The best shape of cluster for the spinless t–V model on the square lattice of staggered dimers at n = 1/4

Spinless fermions move on an infinite two-dimensional lattice with sites A and B in each cell. Each cell's bonds, with the far end's cell offset in brackets, are of three types:
  α (dimers): A–B, with t = 1, V = 6
  β (between dimers): B–A(1,0), B–A(0,1), with t = 0.3, V = 1.8
  γ (between dimers): B–A(1,1), with t = 0.3, V = 1.8
Each site has four bonds.

  H = Σ_bonds [−t T_ij + V n_i n_j],

with T_ij = c†_i c_j + h.c. and n_i = c†_i c_i. There are n = 1/4 fermions per site, or 1/2 per cell, and e is the ground-state energy per site.

Which of these clusters of six sites gives the highest lower bound on e? Sites are named by position, so B10 is site B of cell (1,0).
  (a) B00 B01 A11 A12 B12 A23
  (b) A01 B01 B10 A11 A20 A21
  (c) B00 A01 A11 B11 A12 A22
  (d) A01 B01 B10 B11 A12 A21
  (e) A00 B00 B01 A02 B02 A11
  (f) A00 B00 A01 A10 A11 B11
  (g) A00 B00 A01 B01 A12 B12
  (h) A00 B00 A01 B01 A11 B11
  (i) B00 A01 B01 A10 B10 A11

Bounds are rounded outwards (lower ones down, upper ones up). Gaps come from the printed numbers.

Averaging a ground state over the lattice's symmetries keeps its energy and gives equivalent terms equal means. All sites are equivalent. So if a cluster operator h has the same total coefficient, for each type of term, as one cell of H − μ Σ n_i, then 2e − 0.5μ = ⟨h⟩, which is at least the lowest level λ of h over all sectors of particle number. Each bound has its own best μ, and a cluster's means refer to a mixture of the lowest states of h with the right density. A cell has one α bond, two β bonds and one γ bond, so with the sites numbered as listed, equal weights are:
cluster | bonds | shape | weight of a bond (α, β, γ) | of a site
(a) | α 45, β 23, γ 13 24 56 | path | 1, 2, 1/3 | 1/3
(b) | α 12, β 24 34 35, γ 36 | tree | 1, 2/3, 1 | 1/3
(c) | α 34, β 12 45, γ 13 46 | tree | 1, 1, 1/2 | 1/3
(d) | α 12, β 45 46, γ 25 36 | path | 1, 1, 1/2 | 1/3
(e) | α 12 45, β 34 36, γ 26 | path | 1/2, 1, 1 | 1/3
(f) | α 12 56, β 23 24, γ 25 | tree | 1/2, 1, 1 | 1/3
(g) | α 12 34 56, β 23, γ 45 | path | 1/3, 2, 1 | 1/3
(h) | α 12 34 56, β 23 45, γ 25 | 4-ring, two dangling sites | 1/3, 1, 1 | 1/3
(i) | α 23 45, β 12 14 36 56, γ 16 | two 4-rings | 1/2, 1/2, 1 | 1/3

Upper bounds come from trial states. Uncorrelated sites, filled at random, have energy 0.35625. A Hartree–Fock state in a tripled cell (densities that differ by up to 0.38 on equivalent sites) gives e ≤ −0.2066. Separate strips holding 5/6 of the bonds, in matrix-product states of bond dimension 50, give e ≤ −0.2281. A gap is the distance from a lower bound to −0.2281, relative to the energy 0.35625 + 0.2281 ≈ 0.5844 gained over the uncorrelated sites.

Each bound is at its best μ. N lists the particle numbers in one optimal mixture, with uncertified probabilities.
cluster | equal weights | optimized weights | gap | N | seconds
(a) | −0.6285 | −0.4476 | 38% | 1 (0.50), 2 (0.50) | <0.1
(b) | −0.6046 | −0.4365 | 36% | 1 (0.50), 2 (0.50) | <0.1
(c) | −0.5759 | −0.4264 | 34% | 1 (0.50), 2 (0.50) | 0.1
(d) | −0.6021 | −0.4434 | 37% | 1 (0.50), 2 (0.50) | <0.1
(e) | −0.4543 | −0.4356 | 36% | 1 (0.50), 2 (0.50) | <0.1
(f) | −0.4324 | −0.3849 | 27% | 1 (0.56), 2 (0.39), 3 (0.04), 4 (0.01) | <0.1
(g) | −0.4693 | −0.4265 | 34% | 1 (0.50), 2 (0.50) | <0.1
(h) | −0.3630 | −0.3615 | 23% | 1 (0.50), 2 (0.50) | <0.1
(i) | −0.4265 | −0.3961 | 29% | 1 (0.50), 2 (0.50) | <0.1

Cluster (h) is best either way. More bonds do not settle it: (i) has 7, against 6 in (h). Reweighting helps (a) most, by 0.1809.

The weights of (a), at μ = −1.41, round to
  h = −T_45 − 0.6 T_23 − 0.07 T_13 − 0.15 T_24 − 0.08 T_56 + 6 n_4 n_5 + 3.6 n_2 n_3 + 0.28 n_1 n_3 + 1.23 n_2 n_4 + 0.29 n_5 n_6 + 0.01 n_1 + 0.5 n_2 + 0.5 n_3 + 0.9 n_4 + 0.9 n_5 + 0.01 n_6.
With 0, 1, 2, … fermions the lowest levels are about 0.00, −0.192, −0.189, −0.06, 0.36, 5.45, 14.22. The proved minimum gives e ≥ [−0.1916 − 1.41 × 0.5]/2 = −0.4483. A separate certificate, not shown, has less rounded coefficients, and its own minimum over all particle numbers gives −0.4476.

The weights of (f), at μ = −0.4, round to
  h = −0.48 T_12 − 0.52 T_56 − 0.6(T_23 + T_24)/2 − 0.3 T_25 + 2.77 n_1 n_2 + 3.23 n_5 n_6 + 3.6(n_2 n_3 + n_2 n_4)/2 + 1.8 n_2 n_5 − 0.01 n_1 + 0.42 n_2 − 0.29(n_3 + n_4)/2 + 0.28 n_5 + 0.4 n_6.
The levels are about 0.00, −0.571, −0.568, −0.568, −0.566, 3.52, 12.20. The proved minimum gives e ≥ [−0.5709 − 0.4 × 0.5]/2 ≥ −0.3855. A separate certificate with less rounded coefficients gives −0.3849.

For (h), at μ = −0.07, h is the sum over rows of the coefficient times the average of the operators.
operators | equal share | mean at equal shares (uncertified) | optimized coefficient, rounded
T_ij on α bonds, total −1:
  T_12, T_56 | 2/3 | 0.45 | −0.66
  T_34 | 1/3 | 0.34 | −0.34
n_i n_j on α bonds, total 6:
  n_1 n_2, n_5 n_6 | 2/3 | 0.002 | 4.05
  n_3 n_4 | 1/3 | 0.002 | 1.95
n_i, total 0.14:
  n_1, n_6 | 1/3 | 0.27 | 0.11
  n_2, n_5 | 1/3 | 0.27 | 0.07
  n_3, n_4 | 1/3 | 0.21 | −0.04
The terms that leave no choice add −0.6(T_23 + T_45)/2 − 0.3 T_25 + 3.6(n_2 n_3 + n_4 n_5)/2 + 1.8 n_2 n_5.
The levels are about 0.00, −0.687, −0.689, −0.61, 1.56, 5.51, 11.54. The proved minimum gives e ≥ [−0.6889 − 0.07 × 0.5]/2 ≥ −0.3620. A separate certificate with less rounded coefficients gives −0.3615. Equal weights let ⟨T_12⟩ exceed ⟨T_34⟩ by 0.11, and the optimum brings both to about 0.41.

The gap 0.1334 of (h) splits among the terms of H by the difference of their uncertified means:
term | coefficient per site | mean in the bound | in the best trial state | part of the gap
T_ij on α bonds | −0.5 | 0.4075 | 0.4337 | −0.013
T_ij on β bonds | −0.3 | 0.4536 | 0.1369 | 0.095
T_ij on γ bonds | −0.15 | 0.2743 | 0.2697 | 0.001
n_i n_j on α bonds | 3 | 0.0021 | 0.0006 | −0.005
n_i n_j on β bonds | 1.8 | 0.0006 | 0.0323 | 0.057
n_i n_j on γ bonds | 0.9 | 0.0134 | 0.0116 | −0.002

Two shapes can share H, each adding its own λ. Pairing (h) with (i) gives −0.3523, and pairing it with (a), (b), (c), (d), (e), (f) or (g) gains nothing at this precision.

Result: −0.3523 ≤ e ≤ −0.2281, a gap of 21%. The lower bound comes from pairing (h) with (i), by a separate certificate that is not shown. The best mean-field energy found, −0.2066, is too high by 0.0215 to 0.1457.

With V set to zero, the optimized bounds become (a) −0.4589, (b) −0.4515, (c) −0.4470, (d) −0.4547, (e) −0.4494, (f) −0.4206, (g) −0.4427, (h) −0.4053 and (i) −0.4311, so the lead is unchanged.